One electron on the bare nuclei of C₂H₅O₂P (SMILES COC(=O)P)

The 10 nuclei of C₂H₅O₂P are fixed by this idealized Z-matrix, in bohr and degrees:
C1
O2 C1 2.7
C3 O2 2.55 C1 114
O4 C3 2.3 O2 126 C1 0
P5 C3 3.45 O2 117 C1 180
H6 C1 2.05 O2 111 C3 60
H7 C1 2.05 O2 108 C3 180
H8 C1 2.05 O2 111 C3 −60
H9 P5 2.65 C3 97 O2 155
H10 P5 2.65 C3 97 O2 55
One nonrelativistic electron in ℝ³ has H = −½Δ − Σ Zᵢ/rᵢ in atomic units. We enclose the deepest levels of this ion, C₂H₅O₂P⁴⁷⁺.

Bounds are rounded outwards (lower ones down, upper ones up). Percentages come from the printed numbers.

Near a nucleus Z, the other 9 attract by Φ + U₁ + U₂ + …, where the multipole Uₗ has the angular mean square (Mₗrˡ)²/(2l+1), so M₁ is the field. Its 1s level should be near e = −Z²/2 − Φ. Distances are shown rounded, but all sums use them unrounded.
O2: Φ = 6/2.7 + 6/2.55 + 8/4.32 + 15/5.14 + 2×1/3.93 + 1/3.86 + 1/6.87 + 1/5.43 ≈ 10.443, so e ≈ −42.443. The fields, 0.92 from C3, 0.82 from C1, 0.57 from P5, 0.43 from O4 and 5 more, combine to M₁ = 1.57; M₂ = 0.558 and M₃ = 0.224.
O4: Φ = 6/5.04 + 8/4.32 + 6/2.3 + 15/4.94 + 2×1/5.01 + 1/7.05 + 1/4.96 + 1/6.36 ≈ 9.587, so e ≈ −41.587. The fields, 1.1 from C3, 0.61 from P5, 0.43 from O2, 0.24 from C1 and 5 more, combine to M₁ = 2.18; M₂ = 0.607 and M₃ = 0.220.
P5: Φ = 6/7.61 + 8/5.14 + 6/3.45 + 8/4.94 + 2×1/8.24 + 1/8.999 + 2×1/2.65 ≈ 6.813, so e ≈ −119.313. The fields, 0.50 from C3, 0.33 from O4, 0.30 from O2, 0.14 from H9 and 5 more, combine to M₁ = 1.19; M₂ = 0.206 and M₃ = 0.071.

Cutting space into disjoint balls and their exterior, with Neumann conditions, lowers every level. For a nucleus alone in a ball of radius d, the slopes of hydrogen's regular s and p solutions at Zd give floors, in units of Z²: P (d = 1) has its first two levels above −0.501×225 and −0.126×225; O (d = 0.7) has its first two levels above −0.503×64 and −0.181×64; C (d = 0.7) has no level under −0.522×36; H (d = 0.6) has no level under −2.557. In P5's ball the others attract by at most Σ Z/(distance − 1) ≈ 6/6.61 + 8/4.14 + 6/2.45 + 8/3.94 + 2×1/7.24 + 1/7.999 + 2×1/1.65, which rounds up to 9.0. The exterior's potential is harmonic, so it is lowest on some ball's surface. For each ball, here are that attraction, the floors under its first two levels, and the floor under the potential on its surface.
ball | others | first | second | surface
C1 | 12.2 | −31.0 | – | −20.8
O2 | 13.2 | −45.4 | −24.8 | −24.7
C3 | 17.6 | −36.4 | – | −26.2
O4 | 12.0 | −44.2 | −23.6 | −23.5
P5 | 9.0 | −121.8 | −37.4 | −24.0
H10 (the worst H) | 13.4 | −16.0 | – | −15.1
So at most 3 levels lie under ρ = −37.4, set by P5's second level, and the ground energy is at least −121.8, against −1152 for the united atom. The balls tried give no ρ a full hartree above the 1s levels of C, so those aren't enclosed.

With that count, Temple's lower bound lies about σ²/(−37.4 − e) under the energy of a trial function with variance σ². A plain 1s has σ² ≈ M₁²/Z² + 9M₂²/2Z⁴ + 45M₃²/Z⁶. The factor 1 + Σ Uₗ(1/(lZ²) + r/((l+1)Z)), over l ≤ L, cancels those multipoles and gains about 9M₁²/4Z⁴ + 15M₂²/2Z⁶ + 525M₃²/8Z⁸.
O2: σ² ≈ 1.57²/64 + 0.558²/910 + 0.224²/5825 ≈ 0.039, and with every remainder bounded it is at most 0.039, costing 0.039/5.04 = 0.0077. Polarizing gains 0.0014 + 8.9×10⁻⁶ + 2.0×10⁻⁷, and leaves σ² ≤ 0.00040, 2.6×10⁻⁵, 1.5×10⁻⁵ for L = 1, 2, 3.
O4: σ² ≈ 2.18²/64 + 0.607²/910 + 0.220²/5825 ≈ 0.075, and with every remainder bounded it is at most 0.075, costing 0.075/4.19 = 0.018. Polarizing gains 0.0026 + 1.1×10⁻⁵ + 1.9×10⁻⁷, and leaves σ² ≤ 0.00066, 6.7×10⁻⁵, 5.4×10⁻⁵ for L = 1, 2, 3.
P5: σ² ≈ 1.19²/225 + 0.206²/11250 + 0.071²/253125 ≈ 0.0063, and with every remainder bounded it is at most 0.0064, costing 0.0064/81.9 = 7.8×10⁻⁵. Polarizing gains 6.3×10⁻⁵ + 2.8×10⁻⁸ + 1.3×10⁻¹⁰, and leaves σ² ≤ 4.3×10⁻⁶, 5.1×10⁻⁸, 2.9×10⁻⁸ for L = 1, 2, 3.

Lehmann's method treats the 3 functions together: if (H−λ)(H−ρ) is negative on the span of m of them, m levels lie between λ and ρ. Terms between sites are bounded by Cauchy–Schwarz. This and Ritz's upper bounds take 0.3 s of interval arithmetic. The table has each level's enclosure without polarization, its widths before rounding as L grows, and the best enclosure.
level | near | L=0 | widths at L=1, 2, 3 | best | width/Φ
1 | P5 | [−119.313319, −119.313240] | 5×10⁻⁸, 6×10⁻¹⁰, 3×10⁻¹⁰ | [−119.313303794, −119.313303793] | 1×10⁻⁸%
2 | O2 | [−42.4505, −42.4426] | 8×10⁻⁵, 5×10⁻⁶, 3×10⁻⁶ | [−42.444046, −42.444042] | 4×10⁻⁵%
3 | O4 | [−41.606, −41.587] | 0.0002, 1×10⁻⁵, 1×10⁻⁵ | [−41.59002, −41.59000] | 0.0002%

The O levels spread over at least 0.854, from O2 up to O4. To more digits O4's e is in [−41.5873883, −41.5873882], so level 3 lies between 0.00261 and 0.00264 below it. The balls' −121.8 was 2.1% too low.